Is Seidl's plan optimal for three electrons with a softened Coulomb repulsion?

On a continuous line, the unit cells from x = 0 to 8 have constant densities ρ = A 0.6, B 0.4, C 0.2, D 0.2, E 0.5, F 0.6, G 0.4, H 0.1. Pairs at distance d repel with w = 1/√(d² + 25). V is the least mean repulsion of any plan, a joint distribution of the 3 positions with density ρ.

Bounds on V are rounded outwards (lower ones down, upper ones up), and percentages come from the printed numbers. Numbers after “at least” are rounded down, and those after “within” up, as is the constant κ.

With ∫xρ = 11 and ∫x²ρ = 55.80, the mean d² of a pair is at most (55.80 − 121/3) ≈ 15.5, which would need a fixed centre of mass. As w is falling and convex in d², V ≥ 0.471.

The running totals of ρ are 0.6, 1, 1.2, 1.4, 1.9, 2.5, 2.9, 3. Seidl's plan puts particles where they reach t, t + 1 and t + 2, for t uniform in (0, 1), moving linearly through
t | positions | repulsion, at the unrounded positions
0 | 0, 2, 5.17 | 0.494
0.2 | 0.33, 3, 5.5 | 0.494
0.4 | 0.67, 4, 5.83 | 0.493
0.5 | 0.83, 4.2, 6 | 0.493
0.6 | 1, 4.4, 6.25 | 0.491
0.9 | 1.75, 5, 7 | 0.491
1 | 2, 5.17, 8 | 0.471
Integrating over t gives V ≤ 0.4916327. The plan would be optimal if w were convex in d, but w is concave below d ≈ 3.54. The tangent at d = 6.37 stays under w down to 0, and using it on that stretch makes w convex and gives V ≥ 0.4739437. The two differ because neighbours come within 1.80.

A plan on cell centres becomes a continuous one, with the same distances, when all particles slide together across their cells. This one gives V ≤ 0.4884:
probability | cells | d | repulsion, rounded
0.4 | AEF | 4, 5, 1 | 0.1562 + 0.1414 + 0.1961 = 0.4937
0.1 | AEG | 4, 6, 2 | 0.1562 + 0.1280 + 0.1857 = 0.4699
0.1 | AFF | 5, 5, 0 | 0.1414 + 0.1414 + 0.2000 = 0.4828
0.2 | BCG | 1, 5, 4 | 0.1961 + 0.1414 + 0.1562 = 0.4937
0.1 | BDG | 2, 5, 3 | 0.1857 + 0.1414 + 0.1715 = 0.4986
0.1 | BDH | 2, 6, 4 | 0.1857 + 0.1280 + 0.1562 = 0.4699

For a lower bound, take any plan and round each coordinate up or down at random, independently and without bias, to a mesh of spacing h. That adds a variance of h²/6 on average, so if w″ ≤ κ the repulsion rises by at most κh²/6 for each pair, or κh²/2 in all. Here w″ peaks at d² = 37.5, and κ = 0.00162 suffices. Whatever the plan, each cell's weight goes equally to its ends, giving node occupations m. So for any potential u on the nodes, the rounded plan costs at least the mesh bound, Σmu + min(repulsion − Σu), minimized over all their configurations. For h = 1, with an optimal u rounded:
x = 0, 1, 2, 3, 4, 5, 6, 7, 8: m = 0.3, 0.5, 0.3, 0.2, 0.35, 0.55, 0.5, 0.25, 0.05; u = 0.014, 0.0427, 0.0665, 0.0773, 0.0785, 0.0736, 0.0557, 0.0281, 0
Rounded down, Σmu is 0.16379 and the minimum is 0.32164, with particles at 0, 5 and 5.

Finer meshes, with upper bounds from sliding plans across cells of side h (the best of which stands for V in gap/V), give
h | nodes | mesh bound | κh²/2, rounded up | V ≥ | V ≤ | gap/V | time
1 | 9 | 0.4854 | 0.0009 | 0.4845 | 0.4884 | 0.80% | 0.02 s
1/2 | 17 | 0.48648 | 0.00021 | 0.48627 | 0.48721 | 0.19% | 0.01 s
1/4 | 33 | 0.486729 | 0.000051 | 0.486678 | 0.486904 | 0.046% | 0.02 s
1/8 | 65 | 0.486801 | 0.000013 | 0.486788 | 0.486845 | 0.012% | 0.04 s
1/16 | 129 | 0.4868187 | 0.0000032 | 0.4868155 | 0.4868296 | 0.0029% | 0.2 s
1/32 | 257 | 0.4868230 | 0.0000008 | 0.4868222 | 0.4868259 | 0.00076% | 1 s

In the finest mesh plan, particles can coincide, and the centre of mass has variance 0.024, against 0.50 in Seidl's. A particle's mean distance to its nearest neighbour, by its cell, is (uncertified)
cell | A | B | C | D | E | F | G | H
Seidl's plan | 2.90 | 3.30 | 2.32 | 2.17 | 1.88 | 2.37 | 1.90 | 2.42
mesh plan | 4.10 | 1.50 | 0.75 | 2.15 | 1.26 | 0.77 | 3.22 | 4.53

The best of these bounds are 0.4868222 ≤ V ≤ 0.4868259, so Seidl's plan is too high by at least 0.98%. Changing the range in w = 1/√(d² + s), and taking the better of the mesh h = 1/16 and the bounds from Seidl's plan:
s | V ≥ | V ≤ | Seidl's plan | which is
2.25 | 0.861958 | 0.862013 | 0.862013 | within 0.0064%, but not proved optimal
9 | 0.66676 | 0.66682 | 0.66921 | too high by at least 0.35%
64 | 0.33919 | 0.33921 | 0.34172 | too high by at least 0.73%
225 | 0.193634 | 0.193636 | 0.194186 | too high by at least 0.28%